Ising model on the compressed body-centred tetragonal lattice: how to share the energy among clusters

The infinite compressed body-centred tetragonal lattice consists of the integer points (x, y, z) with all three coordinates even or all odd, with metric R² = 2x² + 2y² + z². Each site has a spin σ = ±1, and H = Σ J σᵢσⱼ, counting each pair once, with couplings labelled by symmetry class.

class | R² | example | pairs per site
1 | 4 | (0,0,0) to (0,0,2) | 1
2 | 5 | (0,0,0) to (1,1,1) | 4
4 | 12 | (0,0,0) to (2,0,2) | 4

Bound the ground-state energy per site, E₀, for (J₁, J₂, J₄) = (3, −1, 1) and (10, 9, 2).

With spatial averages C = ⟨σᵢσⱼ⟩, the energy per site is E = J₁C₁ + 4J₂C₂ + 4J₄C₄. If a cluster's energy ε averages to E over its symmetry images, then E₀ ≥ min ε. Equal shares divide each coefficient by the number of such terms in the cluster. Optimized shares, from a linear program, move weight between terms that are congruent under the lattice's symmetries. Consistent marginals also allow differences of congruent products that are not in H, which average to zero too. Every bound is checked exactly on all states. The clusters need not be nested, and a site's letter also stands for its value.

sites | cluster | terms in C₁, C₂, C₄ | states up to symmetry
6 | a (0,0,0), b (2,0,0), c (1,−1,1), d (1,1,1), e (0,0,2), f (2,0,2) | 2, 8, 2 | 21
8 | a (1,−1,−1), b (1,1,−1), c (0,0,0), d (2,0,0), e (1,−1,1), f (1,1,1), g (0,0,2), k (2,0,2) | 4, 12, 4 | 55
11 | a (1,1,−1), b (0,0,0), c (2,0,0), d (0,2,0), e (2,2,0), f (1,1,1), g (0,0,2), k (2,0,2), l (0,2,2), m (2,2,2), o (1,1,3) | 6, 16, 8 | 246
14 | a (1,1,−1), b (0,0,0), c (2,0,0), d (0,2,0), e (2,2,0), f (1,−1,1), g (−1,1,1), k (3,1,1), l (1,3,1), m (0,0,2), o (2,0,2), p (0,2,2), r (2,2,2), s (1,1,3) | 4, 24, 16 | 1326

The 6-site cluster can be checked by hand. The table below lists its states up to symmetry and a flip of all spins, with their sums of the terms in C₁, C₂, C₄, and their energies.
For (3, −1, 1), equal shares for (C₁, C₂, C₄) are (3/2, −1/2, 2), which gives ε₁ ≥ −7.
For (10, 9, 2), equal shares are (5, 9/2, 4), which gives ε₂ ≥ −18.

abcdef | sums of its terms | 2ε₁ | 2ε₂
++++++ | 2, 8, 2 | 6 | 108
+++++− | 0, 4, 0 | −4 | 36
++++−− | −2, 0, −2 | −14 | −36
+++−++ | 2, 0, 2 | 14 | 36
+++−+− | 0, 0, 0 | 0 | 0
+++−−− | −2, 0, −2 | −14 | −36
++−−++ | 2, −8, 2 | 22 | −36
++−−+− | 0, −4, 0 | 4 | −36
+−+++− | 2, 0, −2 | −2 | 4
+−++−+ | −2, 0, 2 | 2 | −4
+−+−+− | 2, 0, −2 | −2 | 4
+−+−−+ | −2, 0, 2 | 2 | −4

For (3, −1, 1), take σ = −1 only where z ≡ 0, 1 mod 4 (4-site cell). Its moments (C₁, C₂, C₄) are (−1, 0, −1), so E₀ ≤ −7. The table gives a lowest state of each cluster under equal shares, and its lower bounds. Gaps, in brackets, are relative to the ordering energy (a uniformly random configuration’s energy minus this one’s), 7. Consistent marginals gain nothing over optimized shares on these clusters. An entry “same” repeats the bound to its left.

sites | lowest state | equal | optimized
6 | ++++−− | −7 | same
8 | ++++−−−− | −25/3 (19%) | −7
11 | ++++++−−−−− | −8 (14%) | −7
14 | +++++−−−−−−−−+ | −7 | same

So E₀ = −7. On 8 sites equal shares pick ++++−−−−, which, averaged over the cluster's symmetries, gives ⟨ce⟩ = −1 but ⟨ac⟩ = 1, although these are congruent.

For (10, 9, 2), take σ = −1 only where x ≡ 0 mod 2 (2-site cell). Its moments are (1, −1, 1), so E₀ ≤ −18. Gaps, in brackets, are relative to the ordering energy, 18. Consistent marginals gain nothing over optimized shares on these clusters.

sites | lowest state | equal | optimized
6 | ++++−− | −18 | same
8 | ++−−−−++ | −30 (67%) | −18
11 | +−−−−+++++− | −98/3 (81%) | −18
14 | +−−−−++++++++− | −26 (44%) | −18

So E₀ = −18.

The linear programs for the two largest clusters took 0.05 s on 11 sites and 0.3 s on 14 sites.